The ground-state spin of spins 1/2 and 2 on a triangle of triangles

Sites 1, 3, 4, 6, 7, 9 have spin s = 2; sites 2, 5, 8 have spin s = 1/2. H = Σ J Sᵢ·Sⱼ over 12 bonds:
J = 1 on 1–2, 1–3, 1–9, 2–3, 3–4, 4–5, 4–6, 5–6, 6–7, 7–8, 7–9, 8–9
Without diagonalizing, which total spin from 1/2 to 27/2 has the least energy E(S)? M is the total Sᶻ.

Bounds are rounded outwards (lower ones down, upper ones up). Differences and the percentage come from the printed bounds.

Lieb–Mattis fails on the loop 1–2–3–1, with its 3 antiferromagnetic bonds. A best collinear state turns 3, 6, 9 down and frustrates 1–2, 4–5, 7–8, for an energy −30 + 2×3 = −24 and |M| = 3/2. Others tie with it at |M| = 1/2.

S(A) sums the spins on the sites A, and a ⊗ b → c gives the sizes of two spins and of their sum. In a coupled state Sᵢ acts as gᵢS(A) (projection theorem), with g = 1 at first. Joining A to B adds the energy K times the product S(A)·S(B), where K = Σ J gᵢgⱼ over the bonds between them:
  Align S(2,8) to 1: g = 1/2.
  Align S(6,9) to 4: g = 1/2.
  S(6,9) with S₇, 4 ⊗ 2 → 2: product (6 − 20 − 6)/2 = −10, K = 2×1×(1/2) = 1, energy −10; g scales by (20 − 10)/6 = 5/3 and −2/3.
  S₃ with S(6,7,9), 2 ⊗ 2 → 4: product (20 − 6 − 6)/2 = 4, K = 0, energy 0; g scales by 1/2 and 1/2.
  S₁ with S(3,6,7,9), 2 ⊗ 4 → 2: product (6 − 6 − 20)/2 = −10, K = 1×(1/2) + 1×(5/12) = 11/12, energy −55/6; g scales by (6 − 10)/6 = −2/3 and 5/3.
  S(1,3,6,7,9) with S₅, 2 ⊗ 1/2 → 5/2: product (8.75 − 6 − 0.75)/2 = 1, K = 1×(25/36) = 25/36, energy 25/36; g scales by (6 + 1)/8.75 = 4/5 and 1/5.
  S(1,3,5,6,7,9) with S₄, 5/2 ⊗ 2 → 1/2: product (0.75 − 8.75 − 6)/2 = −7, K = 1×(2/3) + 1×(1/5) + 1×(5/9) = 64/45, energy −448/45; g scales by (8.75 − 7)/0.75 = 7/3 and −4/3.
  S(1,3…7,9) with S(2,8), 1/2 ⊗ 1 → 1/2: product (0.75 − 0.75 − 2)/2 = −1, K = 1×(−56/45)×(1/2) + 1×(1/2)×(14/9) + 1×(−28/27)×(1/2) + 1×(1/2)×(35/27) = 77/270, energy −77/270.
So min E ≤ −10 − 55/6 + 25/36 − 448/45 − 77/270 = −3101/108, with S = 1/2. A matrix-product state certifies E(1/2) ≤ −29.802. Any sector with a lower bound above that is out.

Split H − 2.5M into solvable pieces, whose minima add up to a lower bound. M′ is a piece's own M:
  S₁·S₉ − M′ is least at 2 ⊗ 2 → 0: −6 − 1×0 = −6; likewise S₃·S₄ and S₆·S₇
  0.5 S(1,2,3)² − 1.5M′ is least at spin 1/2: 0.5×0.75 − 1.5×(1/2) = −0.375; likewise S(4,5,6)² and S(7,8,9)²
The pieces' fields total 1.5 + 1 = 2.5 on 1, 3, 4, 6, 7, 9; 1.5 on 2, 5, 8. The field missing on single spins costs at most 3×1×(1/2) = 1.5. Subtract the squares' s(s+1) terms, 19.125. The sum is −3×6 − 3×0.375 − 1.5 − 19.125 = −39.75, so at M = S, E(S) ≥ −39.75 + 2.5S. That reaches −29.802 at S ≈ 3.98, and excludes S ≥ 9/2.

A moment bound minimizes ⟨H⟩ requiring only ⟨O†O⟩ ≥ 0 for spin polynomials O of a given degree (at degree 3, scalars and vectors on connected sites), and that S² acts as S(S+1) in the moments used. Optimality adds two facts about a sector's lowest state: ⟨[H, Sᵢ·Sⱼ×Sₖ]⟩ = 0, and ⟨[O, [H, O]]⟩ ≥ 0 for O = Σ c Sᵢ·Sⱼ. Certified bounds on E(S) (costs are for S = 1/2), with a dash where one wasn't run:
S | multiplets | degree 1 (8 moments, <0.1 s) ≥ | degree 2 (112, 0.1 s) ≥ | + optimality (112, 0.2 s) ≥ | + degree 3 (364, 0.4 s) ≥ | trial ≤
1/2 | 930 | −37.001 | −30.118 | −30.061 | −29.854 | −29.802
3/2 | 1680 | −36.501 | −29.701 | −29.645 | −29.519 | −29.480
5/2 | 2130 | −35.646 | −28.446 | – | – | –
7/2 | 2240 | −34.187 | −26.514 | – | – | –
The spins not listed are already excluded.

Degree 1 removes none; degree 2 removes S = 3/2, 5/2 and 7/2. E(1/2) is enclosed to 0.052 (0.17% of 29.802). So the ground state has S = 1/2. The lowest level of another spin lies between −29.519 + 29.802 = 0.283 and −29.48 + 29.854 = 0.374 higher. In H − hM, no higher spin crosses before h = 0.283.

Uncertified, symmetrized ⟨Sᵢ·Sⱼ⟩ at S = 1/2 in the last relaxation (trial state in brackets), for one bond of each symmetry class: −0.24 (−0.23) on 1–2, −4.60 (−4.60) on 1–3, −4.87 (−4.87) on 1–9.